Zero-range trimers of one atom each of ¹⁷⁴Yb, ¹³³Cs and ⁶Li

One atom each of ¹⁷⁴Yb, ¹³³Cs and ⁶Li are at rest in the continuum, with orbital angular momentum L = 0. Units are such that ħ²/2m = 1/29, 6/133 and 1. The ¹⁷⁴Yb–⁶Li and ¹³³Cs–⁶Li pairs alone have zero-range s-wave forces, which act only while the third particle's wave number q is below Λ = 1. The scattering length is a₁ = −20, −200, −3000, ∞, 1000, 100 or 20 for the first, with a₂ = 200. Enclose the trimers' energies E = −B.

Bounds and ranges are rounded outwards (lower ends down, upper ends up), with λ and each entry of Schur's maximum rounded up. Percentage excesses come from the printed bounds.

Counting levels. Below the dimer threshold, the number of levels under −B equals the number of eigenvalues above 1 of the Skorniakov–Ter-Martirosian kernel K(q, q′) on 0 < q < Λ (Birman–Schwinger). With k = ħ²/2m, a pair ij and its spectator l have kinetic energy κp² + νq², where κ = kᵢ + kⱼ and ν = kₗ + kᵢkⱼ/κ, and d(q) is the pair's inverse scattering amplitude. Passing a particle k from a pair κ to a pair κ′ contributes w/(π sin φ) times the Legendre function Q₀(z) = artanh(1/z), where sin φ = k/√(κκ′) and w counts the exchanges:
¹⁷⁴Yb–⁶Li has κ = 30/29 and ν ≈ 0.07845, so d₁(q) = √(0.07583q² + (29/30)B) − 1/a₁;
¹³³Cs–⁶Li has κ = 139/133 and ν ≈ 0.07765, so d₂(q) = √(0.07430q² + (133/139)B) − 1/a₂;
w = 1 and sin φ ≈ 0.9617 give K₁₂ ≈ 0.3310 Q₀[((139/133)q² + (30/29)q′² + B)/(2qq′)]/√(d₁(q) d₂(q′)).
K is symmetric, and its other blocks vanish. These decimals are rounded, and everything is calculated from the unrounded κ, ν and sin φ.

Scale invariance. At B = 1/a = 0 and without the cut-off, each block multiplies q^(is − 1/2) by 2w sinh(φs)/[s sin 2φ cosh(πs/2)], with q measured in units of √κ. At s = 0 these form the matrix [0, 4.9083; 4.9083, 0], whose top eigenvalue is at most λ = 4.909. It falls to 1 at s₀ ∈ [2.10443, 2.10444], so when every a is infinite there is an Efimov tower, with energy ratios tending to exp(2π/s₀) ≈ 19.80. Since Q₀ is positive and falls as B grows, Schur's test rules out levels below −B if d(q) ≥ λq√(ν/κ) for all q < Λ. Take a₁ = −20, where the threshold is at B ≈ 2.613×10⁻⁵. The worst q is Λ, so B ≤ max of κ(λΛ√(ν/κ) + 1/a)² − νΛ², that is of 1.68 and 1.81.

Sharper tests. A trace of K² or K⁴ below 1 also excludes levels. For two-sided bounds, K is interpolated at n Gauss points on each of about 8 panels (more at shallower depths). Analyticity bounds the error in the Hilbert–Schmidt norm by a δ ∝ 3⁻ⁿ, and no eigenvalue moves by more. For the lowest level:
test | B ≥ | B ≤ | its excess over the best lower bound | time
Schur's test | – | 1.81 | 3398% | <0.01 s
tr K² < 1 | – | 0.103 | 99% | 0.1 s
tr K⁴ < 1 | – | 0.0736 | 42% | 0.1 s
n = 7, δ ≈ 0.12 | 0.027 | 0.073 | 41% | 0.2 s
n = 10, δ ≈ 0.0043 | 0.0511 | 0.0524 | 1.3% | 0.2 s
n = 14, δ ≈ 5.3×10⁻⁵ | 0.051732 | 0.051748 | 0.016% | 0.2 s
n = 19, δ ≈ 2.2×10⁻⁷ | 0.05173996 | 0.05174010 | 0.00027% | 0.3 s
At that level K's largest eigenvalues in size are about 1.000, −1.000, −0.196, 0.196 and 0.056; all but the 1 are slack in the traces. As the depth below threshold shrinks, the three highest eigenvalues rise (uncertified; the trace runs over all, unrounded):
depth | first | second | third | tr K²
5 | 0.0161 | 6.2×10⁻⁵ | 3.6×10⁻⁷ | 0.0005211
0.5 | 0.2151 | 0.0127 | 0.00114 | 0.09290
0.05 | 1.016 | 0.2013 | 0.0578 | 2.151
0.005 | 1.998 | 0.6607 | 0.2798 | 9.069
0.0005 | 2.545 | 1.102 | 0.5494 | 16.30
5×10⁻⁶ | 2.842 | 1.566 | 0.9167 | 23.94
5×10⁻⁸ | 2.885 | 1.697 | 1.033 | 26.10

The spectrum, with n = 19 (14 for the last column) and up to five levels. Depths are measured from the threshold.
a₁ | threshold B | depths of the levels | any other is shallower than
−20 | 2.613×10⁻⁵ | [0.05171, 0.05172]; [0.0009141, 0.0009142]; [4.765×10⁻⁷, 4.767×10⁻⁷] | 3×10⁻⁹
−200 | 2.613×10⁻⁵ | [0.05990, 0.05991]; [0.002254, 0.002255]; [0.0001035, 0.0001036]; [4.121×10⁻⁷, 4.124×10⁻⁷] | 3×10⁻⁹
−3000 | 2.613×10⁻⁵ | [0.06082, 0.06083]; [0.002456, 0.002457]; [0.0001470, 0.0001471]; [5.026×10⁻⁶, 5.028×10⁻⁶] | 3×10⁻⁹
∞ | 2.613×10⁻⁵ | [0.06089, 0.06090]; [0.002471, 0.002472]; [0.0001506, 0.0001507]; [5.684×10⁻⁶, 5.686×10⁻⁶] | 3×10⁻⁹
1000 | 2.613×10⁻⁵ | [0.06109, 0.06110]; [0.002516, 0.002517]; [0.0001620, 0.0001621]; [8.049×10⁻⁶, 8.051×10⁻⁶] | 3×10⁻⁹
100 | 0.0001034 | [0.06283, 0.06284]; [0.002879, 0.002880]; [0.0002242, 0.0002243]; [6.085×10⁻⁶, 6.088×10⁻⁶] | 1×10⁻⁸
20 | 0.002586 | [0.06910, 0.06911]; [0.003221, 0.003222] | 3×10⁻⁷